Stability against breakup of charges (+3, −2, −1, −1) of masses (2, 2, 1, 1)

Four point charges move in continuous three-dimensional space, with H = Σ pᵢ²/2mᵢ + Σᵢ<ⱼ qᵢqⱼ/rᵢⱼ and ħ = 1. Particles 1 to 4 have charges +3, −2, −1, −1 and masses 2, 2, 1, 1. E is the bottom of the spectrum, at zero total momentum, with identical particles symmetric in space. Labels such as 12 name groups of particles. Is there a bound state, and by how much?

All bounds are rounded outwards (lower ones down, upper ones up). Percentages come from the printed numbers and, except the first trial function's, are rounded down.

By the HVZ theorem the continuum starts at the lowest breakup into two fragments. A trial energy proves binding only against lower bounds on those. A fragment with no attraction counts as 0, and a pair with attraction −g/r and ν = 1/mᵢ + 1/mⱼ has −g²/(2ν). Triples are bounded below by a verified local energy (Barta) or by their pairs. Upper bounds come from Gaussians or from their own breakups. Rounded outwards:
12: g = 6, ν = 1, energy −18
13, 14: g = 3, ν = 1.5, energy −3
123, 124: [−18.4589, −18.4257], at least 2.3% below its pair 12
134: [−4.8946, −4.8836], at least 62% below its pair 13

The breakups, up to symmetry, are:
fragments | their charges | energy
123 + 4 | 0, −1 | [−18.4589, −18.4257]
12 + 34 | +1, −2 | −18
134 + 2 | +1, −2 | [−4.8946, −4.8836]
13 + 24 | +2, −3 | −3
234 + 1 | −4, +3 | 0
The lowest is 123 + 4.

A first trial function is exp(−Σ aᵢⱼrᵢⱼ²), with a₁₂ = 10, a₁₃ = a₁₄ = 0.055 and the rest zero. Its kinetic energy is (3/2)Σaν ≈ (3/2)(10 × 1 + 2 × 0.055 × 1.5) ≈ 15.25. Each ⟨1/r⟩ is √(8/(πΩ)), where Ω is the pair's resistance in a network of conductances aᵢⱼ: Ω₁₂ = 0.1000, Ω₁₃ = Ω₁₄ = 18.18, Ω₂₃ = Ω₂₄ = 18.28, Ω₃₄ = 36.36. The potential energy is −6 × 5.046 − 6 × 0.3743 + 4 × 0.3732 + 0.2646 ≈ −30.76. The total, about −15.51, is 16% short of −18.4589.

Sums of such Gaussians, symmetrized and with every aᵢⱼ locally optimized as a random search adds terms, under a growing cap on their widths, give in ball arithmetic the upper bounds U. Margins are relative, and rounded down.
Gaussians | U | margin below −18.4589 | below −18.4257 (no proof) | seconds
1 | −15.62 | −15.4% | −15.3% | 0.05
3 | −18.24 | −1.19% | −1.01% | 0.2
8 | −18.40 | −0.320% | −0.140% | 0.4
20 | −18.4346 | −0.132% | 0.0483% | 1.2
60 | −18.4447 | −0.0770% | 0.103% | 2.8
200 | −18.4457 | −0.0716% | 0.108% | 14

The best U is 0.020 below the fragments' own upper bound, but two upper bounds prove nothing. Binding stays unproved until 123 + 4 can be shown to lie above −18.4457. A separate splitting of H into triples gives E ≥ −18.541, so the binding energy is at most 0.116.

In the last trial state (⟨1/r⟩ is rounded so as to raise the energy, and ⟨r⟩ is uncertified):
pairs | qᵢqⱼ | ⟨1/r⟩ | ⟨r⟩ | ⟨r⟩ of the pair alone
12 | −6 | 5.9873 | 0.251 | 0.250
13, 14 | −3 | 0.58172 | 3.36 | 0.750
23, 24 | +2 | 0.56658 | 3.36 | –
34 | +1 | 0.25662 | 5.40 | –